3-state Potts model on the simple cubic lattice, with J₁, J₃ and J₄

The infinite simple cubic lattice consists of the integer points (x, y, z), with metric R² = x² + y² + z². Each site has one of 3 colours s, and H = Σ J δ(sᵢ, sⱼ), counting each pair once, with couplings labelled by symmetry class.

class | R² | example | pairs per site
1 | 1 | (0,0,0) to (1,0,0) | 3
3 | 3 | (0,0,0) to (1,1,1) | 4
4 | 4 | (0,0,0) to (2,0,0) | 3

Bound the ground-state energy per site, E₀, for (J₁, J₃, J₄) = (−10, 4, 1), (2, −1, 1), (4, −3, 1), (6, −5, 4) and (−5, 1, 1).

With spatial averages P = ⟨δ(sᵢ, sⱼ)⟩, the energy per site is E = 3J₁P₁ + 4J₃P₃ + 3J₄P₄. An inequality that holds in every state of a small cluster can be averaged over all the cluster's symmetry images. That makes it a linear constraint on these moments in any configuration, periodic or not. Below, a, b, c, … are the values on a cluster's sites, in order, and brackets give the classes of their pairs. Each step adds a constraint that the last optimum violates, and minimizes E again. The steps were picked from a wider search, with the final certificate known.

For (−10, 4, 1), E = −30P₁ + 16P₃ + 3P₄. Term by term, E ≥ −30 at the moments (P₁, P₃, P₄) = (1, 0, 0).
On the straight row a (0,0,0), b (1,0,0), c (2,0,0) [ab, bc in class 1; ac in 4], weights 1, −1, 1 give ⟨Σ N²⟩ = 3 − 4P₁ + 2P₄ ≥ 1, or L₁ = 1 − 2P₁ + P₄ ≥ 0. Here N is the total weight of the sites of one colour, and 3 integers with a given sum have the least Σ N² when as equal as possible. It was −1 at the last optimum; now linear programming gives E ≥ −27 at (1, 0, 1).
On the tetrahedron a (1,1,0), b (1,0,0), c (0,0,0), d (0,0,1) [ab, bc, cd in 1; da in 3], one of a = b, b = c, c = d, d ≠ a must fail. Their failure rates obey 3(1 − P₁) + (P₃) ≥ 1, or L₂ = 2 − 3P₁ + P₃ ≥ 0. It was −1; now E ≥ −19 at (2/3, 0, 1/3).
On the tetrahedron a (−1,0,0), b (1,0,0), c (0,−1,1), d (0,1,1) [ac, ad, bc, bd in 3; ab, cd in 4], unit weights give ⟨Σ N²⟩ = 4 + 8P₃ + 4P₄ ≥ 4+1+1, or L₃ = −1 + 4P₃ + 2P₄ ≥ 0. It was −1/3; now E ≥ −37/2 at (11/16, 1/16, 3/8).
On a (0,0,−1), b (1,−1,0), c (1,0,0), d (2,0,0), e (0,1,0), f (1,1,0), g (0,0,1) [bc, cd, cf, ef in 1; ac, ae, bd, ce, cg, df, eg in a further class 2, with R² = 2; ab, af, bg, fg in 3; ag, bf in 4; ad, be, de, dg in a further class 5, with R² = 5], weights 1, 1, −1, 1, −1, 2, 1 give ⟨Σ N²⟩ = 10 − 12P₁ + 12P₃ + 6P₄ ≥ 4+1+1, or L₄ = 2 − 6P₁ + 6P₃ + 3P₄ ≥ 0. It was −5/8; now E ≥ −18 at (2/3, 0, 2/3).
The certificate is E + 18 = 8L₂ + L₄ + 2P₃, in which no term is negative. From above, a search of periodic cells suggests colour 1 where z ≡ 0 mod 3; colour 2 for 2; otherwise colour 3 (3-site cell). Per cell 6 of 9, 0 of 12 and 6 of 9 pairs are alike, which matches the optimum, so E₀ = −18.
Relative to the ordering energy (a uniformly random configuration’s energy minus this one’s), −11/3 + 18 = 43/3, the gap went 84%, 63%, 7.0%, 3.5%, 0, and dropping one constraint reopens it to 44% (L₂) or 3.5% (L₄). For general couplings the multipliers are −J₁ − 2J₄ on L₂, J₄ on L₄ and J₁ + 4J₃ − 4J₄ on P₃. Varying J₄ alone, the proof holds for 0 ≤ J₄ ≤ 3/2. Below 0 the structure is beaten by colour 1 where z ≡ 0 mod 2; otherwise colour 2 (2-site cell), with moments (2/3, 0, 1).

For (2, −1, 1), E = 6P₁ − 4P₃ + 3P₄. With L₁ to L₄, E ≥ −4 at (0, 1, 0).
On (0,0,0), (2,0,0), (1,1,1) [ac, bc in 3; ab in 4], weights 1, 1, −1 give ⟨Σ N²⟩ = 3 − 4P₃ + 2P₄ ≥ 1, or L₅ = 1 − 2P₃ + P₄ ≥ 0. It was −1; now E ≥ −2 at (0, 1/2, 0).
On the sites of L₄, weights −1, 1, 1, 1, 1, 2, −1 give ⟨Σ N²⟩ = 10 + 12P₁ − 12P₃ + 6P₄ ≥ 4+1+1, or L₆ = 2 + 6P₁ − 6P₃ + 3P₄ ≥ 0. It was −1; now E ≥ −4/3 at (0, 1/3, 0).
On a (−1,0,0), b (0,0,0), c (1,0,0), d (0,1,0), e (0,1,1), with [ab] for δ(a, b), add these lines, whose means follow the arrows:
  3([ab] + [bc]) + [bd] → 7P₁
  −2([ae] + [ce]) → −4P₃
  3[ac] → 3P₄
  [ad] + [cd] − 2[be] → 0, in class 2
Over 3⁵ states the least sum is −1, so L₇ = 1 + 7P₁ − 4P₃ + 3P₄ ≥ 0. It was −1/3; now E ≥ −10/9 at (1/9, 4/9, 0).
On a (1,0,−1), b (0,−1,0), c (0,0,0), d (1,0,0), e (0,1,0), f (1,0,1), add:
  2([ad] + [bc] + [cd] + [ce] + [df]) → 10P₁
  −2([ab] + [ae] + [bf] + [ef]) → −8P₃
  3([af] + [be]) → 6P₄
Over 3⁶ states the least sum is −2, so L₈ = 1 + 5P₁ − 4P₃ + 3P₄ ≥ 0. It was −2/9; now E ≥ −1 at (0, 1/2, 1/3).
The certificate is E + 1 = L₈ + P₁. Take colour 1 where x + y − z ≡ 0 mod 3; colour 2 for 1; otherwise colour 3 (3-site cell). Per cell 0 of 9, 3 of 12 and 0 of 9 pairs are alike, and the moments are (0, 1/4, 0), so E₀ = −1.
Relative to the ordering energy, 5/3 + 1 = 8/3, the gap went 113%, 38%, 13%, 4.2%, 0, and dropping one constraint reopens it to 4.2% (L₈). The simpler choice of colour 1 where x + y + z ≡ 0 mod 2; otherwise colour 2 (2-site cell) has moments (0, 0, 1), so the certificate's nonzero term is L₈ = 4, and it lies 4 above the lower bound.

For (4, −3, 1), E = 12P₁ − 12P₃ + 3P₄. With L₁ to L₈, E ≥ −7 at (0, 5/6, 1).
The certificate is E + 7 = 2L₆ + 3(1 − P₄). Take colour 1 at (0,0,0); colour 2 at (0,1,0); otherwise colour 3, with periods (1,1,1), (1,−1,1), (−1,1,1) (4-site cell). Per cell 2 of 12, 16 of 16 and 12 of 12 pairs are alike, and the moments are (1/6, 1, 1), so E₀ = −7.
Relative to the ordering energy, 1 + 7 = 8, dropping one constraint reopens the gap to 25% (L₆). The simpler choice of colour 1 where x + y − z ≡ 0 mod 3; colour 2 for 1; otherwise colour 3 (3-site cell) has moments (0, 1/4, 0), so the certificate's nonzero terms are L₆ = 1/2 and 1 − P₄ = 1, and it lies 2·(1/2) + 3·1 = 4 above the lower bound.

For (6, −5, 4), E = 18P₁ − 20P₃ + 12P₄. With L₁ to L₈, E ≥ −20/3 at (1/6, 7/12, 1/6).
On a (−1,0,0), b (0,0,0), c (1,0,0), d (0,−1,1), e (0,1,1) [ab, bc in 1; bd, be in 2; ad, ae, cd, ce in 3; ac, de in 4], weights 1, 1, 1, −1, −1 give ⟨Σ N²⟩ = 5 + 4P₁ − 8P₃ + 4P₄ − 4P₂ ≥ 1, or 1 + P₁ − 2P₃ + P₄ − P₂ ≥ 0. On the centred octahedron a (0,0,−1), b (0,−1,0), c (−1,0,0), d (0,0,0), e (1,0,0), f (0,1,0), g (0,0,1) [ad, bd, cd, de, df, dg in 1; ab, ac, ae, af, bc, be, bg, cf, cg, ef, eg, fg in 2; ag, bf, ce in 4], unit weights give ⟨Σ N²⟩ = 7 + 12P₁ + 6P₄ + 24P₂ ≥ 9+4+4, or −5 + 6P₁ + 3P₄ + 12P₂ ≥ 0. Adding these two with weights 12 and 1 cancels P₂ and leaves L₉ = 7 + 18P₁ − 24P₃ + 15P₄ ≥ 0. It was −3/2; now E ≥ −6 at (0, 1/2, 1/3).
On a cluster of 12 sites, optimized weights (not listed), checked on all 3¹² states, give L₁₀ = 10 + 37P₁ − 38P₃ + 23P₄ ≥ 0. It was −4/3; now E ≥ −218/39 at (7/39, 31/39, 23/39).
The certificate is E + 218/39 = (8/13)L₅ + (2/39)L₉ + (6/13)L₁₀. Take colour 1 at (0,0,0), (1,1,1), (0,0,2), (1,1,3); colour 2 at (0,1,0), (1,1,0), (1,0,1), (0,1,2), (0,0,3), (1,0,3); otherwise colour 3, with periods (2,2,0), (2,0,2), (0,2,2) (16-site cell). Per cell 8 of 48, 56 of 64 and 36 of 48 pairs are alike, and the moments are (1/6, 7/8, 3/4), so −218/39 ≤ E₀ ≤ −11/2. The gap, (2/39)·(1/4) + (6/13)·(1/6) = 7/78, comes from L₉ = 1/4 and L₁₀ = 1/6. The search did not close it.
Relative to the ordering energy, 10/3 + 11/2 = 53/6, the gap went 13%, 5.7%, 1.0%, and dropping one constraint widens it to 1.3% (L₅), 1.4% (L₉) or 5.7% (L₁₀). The simpler choice of colour 1 where x + y − z ≡ 0 mod 3; colour 2 for 1; otherwise colour 3 (3-site cell) has moments (0, 1/4, 0), so the certificate's nonzero terms are L₅ = 1/2, L₉ = 1 and L₁₀ = 1/2, and it lies (8/13)·(1/2) + (2/39)·1 + (6/13)·(1/2) = 23/39 above the lower bound.

For (−5, 1, 1), E = −15P₁ + 4P₃ + 3P₄. With L₁ to L₁₀, E ≥ −53/6 at (13/18, 1/6, 4/9).
On the sites of L₇, add:
  −([ab] + [bc] + [bd] + [de]) → −4P₁
  [ae] + [ce] → 2P₃
  [ac] → P₄
Over 3⁵ states the least sum is −2, so L₁₁ = 2 − 4P₁ + 2P₃ + P₄ ≥ 0. It was −1/9; now E ≥ −35/4 at (3/4, 1/4, 1/2).
On a (0,0,0), b (1,0,0), c (2,0,0), d (0,1,1), e (1,1,1) [ab, bc, de in 1; ad, be in 2; ae, bd, ce in 3; ac in 4; cd in a further class 6, with R² = 6], weights 1, −1, 1, −1, 1 give ⟨Σ N²⟩ = 5 − 6P₁ + 6P₃ + 2P₄ − 4P₂ − 2P₆ ≥ 1, or 2 − 3P₁ + 3P₃ + P₄ − 2P₂ − P₆ ≥ 0. On a (2,0,−1), b (0,−1,0), c (0,0,0), d (2,0,0), e (0,1,0), f (2,0,1) [ad, bc, ce, df in 1; af, be, cd in 4; ac, bd, cf, de in 5; ab, ae, bf, ef in 6], weights 1, 1, −1, −1, 1, 1 give ⟨Σ N²⟩ = 6 − 8P₁ + 6P₄ − 8P₅ + 8P₆ ≥ 1+1, or 2 − 4P₁ + 3P₄ − 4P₅ + 4P₆ ≥ 0. On a (1,0,−1), b (0,−1,0), c (0,0,0), d (1,0,0), e (2,0,0), f (0,1,0), g (1,0,1) [ad, bc, cd, cf, de, dg in 1; ac, ae, bd, cg, df, eg in 2; ab, af, bg, fg in 3; ag, bf, ce in 4; be, ef in 5], weights 1, 1, −1, −2, 1, 1, 1 give ⟨Σ N²⟩ = 10 − 12P₁ + 8P₃ + 2P₄ − 8P₂ + 4P₅ ≥ 1+1, or 4 − 6P₁ + 4P₃ + P₄ − 4P₂ + 2P₅ ≥ 0. On a (0,0,0), b (1,0,0), c (2,0,0), d (0,1,0), e (1,1,0), f (2,1,0), g (1,2,0) [ab, ad, bc, be, cf, de, ef, eg in 1; ae, bd, bf, ce, dg, fg in 2; ac, bg, df in 4; af, ag, cd, cg in 5], weights −1, 2, −1, 1, −2, 1, 1 give ⟨Σ N²⟩ = 13 − 32P₁ + 8P₄ + 20P₂ − 8P₅ ≥ 1, or 3 − 8P₁ + 2P₄ + 5P₂ − 2P₅ ≥ 0. Adding these four with weights 4, 1, 18 and 16 cancels P₂, P₅ and P₆ and leaves L₁₂ = 130 − 252P₁ + 84P₃ + 57P₄ ≥ 0. It was −19/2; now E ≥ −17/2 at (5/6, 1/2, 2/3).
The certificate is E + 17/2 = (3/2)L₁ + (34/19)L₂ + (1/38)L₁₂. Take colour 1 where z ≡ 0, 1 mod 4; otherwise colour 2 (4-site cell). Per cell 10 of 12, 8 of 16 and 8 of 12 pairs are alike, which matches the optimum, so E₀ = −17/2.
Relative to the ordering energy, −8/3 + 17/2 = 35/6, the gap went 5.7%, 4.3%, 0, and dropping one constraint reopens it to 5.7% (L₁), 6.9% (L₂) or 4.3% (L₁₂). As P₄ = 2/3 − (28/19)L₂ + (1/57)L₁₂, any configuration within ε of E₀ has 2/3 − (14/17)ε ≤ P₄ ≤ 2/3 + (2/3)ε.

The searches whose results were kept took 0.7 s.